A moment bootstrap for the spinless t–V model on a two-dimensional net with triangles, four-rings and four sites per cell at n = 1/2

Spinless fermions move on an infinite two-dimensional lattice with sites A, B, C and D in each cell. Each cell's bonds, with the far end's cell offset in brackets, are of five types:
  α: A–B, B–D
  β: A–D
  γ: B–B(0,1)
  δ: B–C(0,1), B–C(1,1)
  ζ: C–C(0,1)
Coordination numbers are 2 for A and D, 6 for B, and 4 for C.

  H = Σ_bonds [−t T_ij + V q_i q_j],

with T_ij = c†_i c_j + h.c. and q_i = n_i − ½. Here t = 1 and V = 2. There are n = 1/2 fermions per site, or 2 per cell, and e is the ground-state energy per site. Which families of operators raise the lower bound on e most?

Bounds on e are rounded outwards (lower ones down, upper ones up), and a tiny safety margin can shift even round values. Gaps and percentages come from the rounded bounds.

For any operators O_a, the matrix ⟨O_a† O_b⟩ is positive semidefinite. The expectation values (moments) of a ground state averaged over the symmetries of H obey this. So the least energy of all symmetric moments that do, and that have the given density, is a lower bound, which a sum of squares certifies. Sites are named by position, so B10 is site B of cell (1,0). The equations of motion
  [c(A00), H] = −[c(B00) + c(D00)] + 2 [q(B00) + q(D00)] c(A00),
  [c(B01), H] = −[c(B00) + c(A01) + c(D01) + c(B02) + c(C02) + c(C12)] + 2 [q(B00) + q(A01) + q(D01) + q(B02) + q(C02) + q(C12)] c(B01),
  [c(C11), H] = −[c(B00) + c(B10) + c(C10) + c(C12)] + 2 [q(B00) + q(B10) + q(C10) + q(C12)] c(C11)
suggest which O to try.

Positive density matrices on single bonds, kept throughout, give e ≥ −2.6251. At that optimum the amplitudes g = ⟨c†_i c_j⟩ around site B have Σg² = 6 × 0.500² ≈ 1.500, above Pauli's limit ⟨n⟩(1 − ⟨n⟩) = 0.500 × 0.500 ≈ 0.250. Operators are taken from windows: those of radius 0 to 4, counted in bonds, around the site B00 hold 1, 7, 19, 39 and 67 sites. Taking as O every c_i and c†_i in the largest window gives −1.6195. With windows of radius 0, 1, 2, 3 and 4 this bound is −2.6251, −1.8389, −1.6466, −1.6273 and −1.6195.

Upper bounds come from trial states. Uncorrelated sites, filled at random, have energy 0. A Hartree–Fock state in a doubled cell (densities that differ by up to 0.83 on equivalent sites) gives e ≤ −1.0662. Separate strips holding 13/14 of the bonds, in matrix-product states of bond dimension 50, give e ≤ −1.0458. A gap is the distance from a lower bound to −1.0662, relative to the energy 1.0662 gained over the uncorrelated sites.

Each round now tries every remaining family and keeps the best. One-site operators fill the window of radius 3, and the others that of radius 2, which has 25 bonds. Here a pair i, j is a bond; l is two bonds from i. Adjoints are included. The 6-site ρ is the density matrix of the sites A00 B00 D00 B01 C01 C02. A ground state also has ⟨[H, O]⟩ = 0, which is tried for number-conserving O of low degree whose equation needs no new moments. Trials above a size limit were skipped. Each entry is the rise of the rounded lower bound, in percent of the distance 0.5533 from −1.6195 to the upper bound, and 0 stands for anything under 0.05.
family | new moments at first | round 1 | round 2 | round 3 | round 4
{n_i, c†_i c_j} | 281 | 65.9 | 3.8 | kept | kept
c_i c_j | 49 | 45.0 | 0 | 0 | 0
q_i c_j | 473 | 89.7 | kept | kept | kept
c†_i c_l | 292 | 0 | 0 | 0.8 | kept
c_i c_l | 168 | 0 | 0 | 0 | 0
q_i c_l | 1090 | 0.7 | not tried | not tried | not tried
6-site ρ | 250 | 70.2 | 0.6 | 0 | not tried
⟨[H, O]⟩ = 0 | 0 | no equations | 0.8 | 0.2 | 0.1
Once {n_i, c†_i c_j} is in, the gain from c†_i c_l grows from 0% to 0.8%. Once q_i c_j is in, the gain from ⟨[H, O]⟩ = 0 grows from 0% to 0.8%. Most of what 6-site ρ offered in round 1 is also supplied by q_i c_j. Most of what {n_i, c†_i c_j} offered in round 1 is also supplied by q_i c_j.

In the ladder each row adds to those above it. The last columns are some uncertified means at one optimum. Sums and limits use their unrounded values.
added | moments | largest matrix | seconds for this solve alone | lower bound | gap | T_ij on α | q_i q_j on α | T_ij on γ | T_ij on δ | T_ij on ζ | Σg² | Pauli's limit
bonds only | 13 | 2 | <0.1 | −2.6251 | 146% | 1.000 | −0.250 | 1.000 | 1.000 | 1.000 | 1.500 | 0.250
c_i | 137 | 67 | 0.2 | −1.6195 | 52% | 0.304 | −0.250 | 0.341 | 0.394 | 0.441 | 0.182 | 0.250
q_i c_j | 610 | 117 | 1 | −1.1230 | 5.3% | 0.222 | −0.014 | 0.273 | 0.303 | 0.344 | 0.108 | 0.249
{n_i, c†_i c_j} | 862 | 117 | 1 | −1.1021 | 3.4% | 0.210 | −0.012 | 0.283 | 0.302 | 0.322 | 0.108 | 0.250
c†_i c_l | 1511 | 190 | 5 | −1.0974 | 2.9% | 0.201 | −0.011 | 0.280 | 0.300 | 0.319 | 0.105 | 0.250
⟨[H, O]⟩ = 0 | 1511 | 190 | 5 | −1.0968 | 2.9% | 0.188 | −0.009 | 0.284 | 0.300 | 0.311 | 0.103 | 0.250

From the bound −1.0968 after round 4, leaving out c_i costs 0.0276; q_i c_j costs 0.0246; {n_i, c†_i c_j} costs 0.0216; c†_i c_l costs 0.0041; ⟨[H, O]⟩ = 0 costs 0.0006.

The gap 0.0306 of the best bound splits among the terms of H by the difference of their uncertified means:
term | coefficient per site | mean in the bound | in the best trial state | part of the gap
T_ij on α bonds | −0.5 | 0.1879 | 0.1765 | 0.006
q_i q_j on α bonds | 1 | −0.0092 | −0.0082 | 0.001
T_ij on β bonds | −0.25 | 0.9626 | 0.9668 | −0.001
q_i q_j on β bonds | 0.5 | −0.2315 | −0.2334 | −0.001
T_ij on γ bonds | −0.25 | 0.2842 | 0.2436 | 0.010
q_i q_j on γ bonds | 0.5 | −0.1590 | −0.1661 | −0.004
T_ij on δ bonds | −0.5 | 0.3000 | 0.2565 | 0.022
q_i q_j on δ bonds | 1 | −0.1696 | −0.1780 | −0.008
T_ij on ζ bonds | −0.25 | 0.3109 | 0.2660 | 0.011
q_i q_j on ζ bonds | 0.5 | −0.1787 | −0.1895 | −0.005

Result: −1.0968 ≤ e ≤ −1.0662, a gap of 2.9%.